Delsarte–Yudin bounds for 31 particles on the sphere S⁴ with the flat-topped repulsion exp(−r⁴)

N = 31 classical particles lie on the unit sphere in ℝ⁵, and r is the chord between two. The energy E sums exp(−r⁴) over all 465 pairs, and E₀ is its minimum. Particles may coincide.

Bounds are rounded outwards (lower ones down, upper ones up). Gaps and the slack on the trial come from the printed bounds, and shares of the slack are rounded so that they add up.

Write exp(−r⁴) as f(t), with t = x·y = 1 − r²/2. The zonal polynomials of S⁴ are P₁ = t, P₂ = (5t² − 1)/4, P₃ = (7t³ − 3t)/4, P₄ = (21t⁴ − 14t² + 1)/8, P₅ = (33t⁵ − 30t³ + 5t)/8, … By the addition theorem, each structure factor S_k = 1 + (2/31) Σ_pairs P_k(t) is a sum of squares. For h = Σ c_k P_k,
E = 480.5 c₀ − 15.5 h(1) + Σ_pairs (f − h) + 15.5 Σ_(k≥1) c_k S_k,
so E₀ ≥ 480.5 c₀ − 15.5 h(1) if h ≤ f and c₁, c₂, … ≥ 0. Numerically f = 0.146 + 0.432 P₁ + 0.503 P₂ + 0.235 P₃ − 0.0847 P₄ − 0.182 P₅ − 0.0922 P₆ + … The negative P₄ term rules out h = f.

Linear programs find h, and interval arithmetic proves h ≤ f. The dual optimum (uncertified) gives a particle w partners at each contact point t, and its first negative S_k shows the least degree worth trying next.
degree | t (w) with w ≥ 0.01 | f(t) | lower bound | next S_k ≤ −0.002 (k ≤ 20) | seconds
1 | −0.033 (30) | 0.014 | 6.4 | S₂ = −6.5 | 0.06
2 | −1 (4.7), 0.145 (25.3) | 1×10⁻⁷, 0.054 | 21.0 | S₃ = −6.3 | 0.06
3 | −0.692 (7.3), 0.125 (21.3), 1 (1.4) | 1×10⁻⁵, 0.047, 1 | 36.78 | – | 0.06

The best of 300 descents puts the particles on 16 sites, to within r = 0.02: 15 sites holding 2 and 1 site holding 1. Pairs of sites lie at t = −0.617 (×20), −0.595 (×5), −0.576 (×15), 0.181 (×30), 0.192 (×10), 0.212 (×30), 0.233 (×10). Its S_k start 0.0027, 0.017, 0.053, 1.5, 4.9, 1.8. Its verified energy gives 36.78 ≤ E₀ ≤ 38.04. Random positions average 67.87, so the correlation energy (the amount that the upper bound saves) is 29.83. Relative to the correlation energy, the gap is 106% at degree 1, 57% at 2 and 4.2% at 3.

A short certificate is exactly
h = 0.1087 + 0.331 P₁ + 0.377 P₂ + 0.182 P₃,
with h ≤ f proved on 10 subintervals. It has h(1) = 0.9987 against f(1) = 1, so E₀ ≥ 36.75. Its slack on the trial is 1.29. From unrounded values, the S_k supply 20.3% of that, including S₂ (7.7%) and S₃ (11.5%). The table shares out the rest, assigning the trial's pairs to the nearest local minimum of f − h.
t | P₁, P₂, P₃ | f | h | pairs | share of slack
−0.693 | −0.693, 0.35, −0.063 | 1×10⁻⁵ | −2×10⁻⁵ | 150 | 17.4%
0.125 | 0.125, −0.23, −0.09 | 0.0468 | 0.0467 | 300 | 60.8%
1 | 1, 1, 1 | 1.0000 | 0.9987 | 15 | 1.5%

The same h gives E₀ ≥ 0.05435N² − 0.49935N for every N.
N | lower | trial's sites × occupancy | upper
29 | 31.22 | 13×2 + 3×1 | 32.73
30 | 33.93 | 14×2 + 2×1 | 35.36
31 | 36.75 | 15×2 + 1×1 | 38.04
32 | 39.67 | 16×2 | 40.75
33 | 42.70 | 1×3 + 15×2 | 44.17

Must particles come close? If all pairs have r ≥ r₀, h ≤ f is only needed there, and degree 20 gives E ≥ 37.01 for r₀ = 0.1, E ≥ 37.66 for r₀ = 0.2 and E ≥ 38.68 for r₀ = 0.3. The last exceeds the upper bound, so every ground state has a pair with r < 0.3.